Local-energy lower bounds in the M = 0⁺ sector of charges −2, −1, +3 with masses 1, 1, ∞ in a plane

Particles 1, 2 and 3 have charges −2, −1, +3 and masses 1, 1, ∞, and move in a continuous plane, with 1/r potentials. With ħ = 1,
H = p₁²/2 + p₂²/2 − 6/r₁ − 3/r₂ + 2/r₁₂,
where r₁ and r₂ are measured from particle 3.
The M = 0⁺ sector has angular momentum 0 and even parity under reflection. Its continuum starts at E∞ = −72, the 1s energy of the pair (1, 3). Bound the bottom E₁ of its spectrum from below without knowing any higher level, with gaps relative to the binding energy B = E∞ − E₁.

Bounds and the final range are rounded outwards (lower ends down, upper ends up). Gaps come from the printed numbers.

Barta's inequality. Take φ = exp(−S), which needn't be normalizable. Writing ψ = φf gives ⟨H⟩ = ∫ |φ|² Σᵢ|∇ᵢf|²/(2mᵢ) + ⟨Hφ/φ⟩, so E₁ is at least the infimum of the local energy Hφ/φ = V + Σᵢ(ΔᵢS − |∇ᵢS|²)/(2mᵢ). The poles of the potential V cancel if S's slope in each distance is exactly that pair's reduced mass times its attraction, divided by ½ (in a plane), here 1 × 6/0.5, 1 × 3/0.5 and −0.5 × 2/0.5. That gives S₀ = 12r₁ + 6r₂ − 2r₁₂ and, with θᵢ the angle at particle i,
Hφ/φ = −94 + 24 cos θ₁ + 12 cos θ₂.
This is least on a straight line, since a stationary triangle would need all three cosines' coefficients to share a strict sign. With particle 1, 2 or 3 in the middle it is −106, −82 or −58, so E₁ ≥ −106. Dropping the repulsion gives −90, which is better. From above, 140 Hylleraas terms give E₁ ≤ −75.219, which sets the scale B ≈ 3.219.

Cubic corrections. Take S = S₀ + P/(ℓ² + r₁² + r₂²) with ℓ = 0.2, where the cubic P leaves those slopes unchanged wherever two particles meet. Hφ/φ is concave in P, so the best P solves a convex problem. Its terms were dropped one at a time, always the one least missed on a sample of triangles. The table admits them in the reverse order, and gives the best bound so far:
term added | E₁ ≥ | gap/B
r₂(r₁² − r₁₂²) | −106 | 9.6
r₁₂² | −97.1 | 6.8
r₁³ | −88.5 | 4.1
r₂³ | −87.9 | 3.9
r₁₂³ | −87.1 | 3.7
[r₁r₂(r₁ + r₂ − r₁₂) + r₁₂(r₁² + r₂²)/2] | −86.9 | 3.6
r₁(r₂² − r₁₂²) | −84.8 | 3.0
r₁² | −84.19 | 2.8
r₂² | −83.74 | 2.6
r₁₂(r₁² − r₂²) | −83.72 | 2.6
With all the terms, ℓ = 0.04 gives −85.4, ℓ = 0.09 gives −84.05 and ℓ = 0.5 gives −86.4.

Certificates. Clearing denominators turns Hφ/φ − E into a polynomial of degree 11, and its Bernstein coefficients are checked to be nonnegative on boxes of size and shape that cover all triangles, however large. With P's coefficients rounded, which can cost a little,
P = 0.09r₁₂² − 1.3r₂(r₁² − r₁₂²) proves E₁ ≥ −97.2;
P = 0.19r₁₂² − 1.1r₁³ − 0.8r₂(r₁² − r₁₂²) proves E₁ ≥ −88.8;
P = 0.19r₁² + 0.12r₂² + 0.18r₁₂² − 2.2r₁³ − 1.9r₂³ − 1.1r₁₂³ − 1.1r₁(r₂² − r₁₂²) − 2.1r₂(r₁² − r₁₂²) + 1.5[r₁r₂(r₁ + r₂ − r₁₂) + r₁₂(r₁² + r₂²)/2] proves E₁ ≥ −83.97. On a few triangles, the local energy of S₀ compares as follows with that for the last P, whose three parts use the unrounded slopes:
r₁, r₂, r₁₂ | Hφ/φ for S₀ | S's three slopes | V | terms linear in S | quadratic term | Hφ/φ
0.07, 0.14, 0.14 | −77.5 | 11.8, 5.34, −0.554 | −92.86 | 94.08 | −79.55 | −78.33
0.07, 0.14, 0.21 | −58.0 | 11.8, 5.81, −0.611 | −97.62 | 94.36 | −76.63 | −79.89
0.07, 0.35, 0.42 | −58.0 | 11.9, 4.35, −0.148 | −89.5 | 86.0 | −78.1 | −81.6
0.14, 0.07, 0.07 | −82.0 | 10.9, 5.84, −1.15 | −57.14 | 62.77 | −72.04 | −66.41
0.14, 0.21, 0.28 | −67.0 | 11.0, 5.15, −0.274 | −50.0 | 40.4 | −71.0 | −80.6
0.21, 0.28, 0.35 | −70.0 | 10.6, 4.93, −0.162 | −33.6 | 25.2 | −66.3 | −74.7
0.28, 0.35, 0.07 | −106.0 | 10.9, 4.82, −1.34 | −1.43 | 11.16 | −81.44 | −71.71
0.35, 0.14, 0.28 | −75.6 | 9.58, 6.05, −0.598 | −31.4 | 29.6 | −60.4 | −62.2

What holds the cubic bound down at ℓ = 0.2. The dual optimum (uncertified) is a distribution over the triangles where Hφ/φ is least. Each row merges nearby triangles and shows the heaviest:
weight | r₁, r₂, r₁₂
50% | 0.086, 0.219, 0.272
20% | 0.0592, 0.0592, ≈ 0 (flat)
12% | infinitely large, as ≈ 0 : 1.00 : 1.00 (flat)
8% | infinitely large, as 1.00 : 1.00 : ≈ 0 (flat)
7% | ≈ 0, 0.189, 0.189 (flat)
3% | 0.127, ≈ 0, 0.127 (flat)
< 1% | all others

Higher degrees. Take S = S₀ + P/(ℓ² + r₁² + r₂²)ⁿ, with P of degree 2n + 1 and ℓ from a coarse scan:
n | coefficients | ℓ | E₁ ≥ | gap/B | seconds
1 | 10 | 0.2 | −83.72 | 2.6 | 2
2 | 40 | 0.2 | −76.59 | 0.43 | 8
3 | 98 | 0.2 | −75.537 | 0.099 | 40
So −75.537 ≤ E₁ ≤ −75.219. The binding energy lies between 3.219 and 3.537.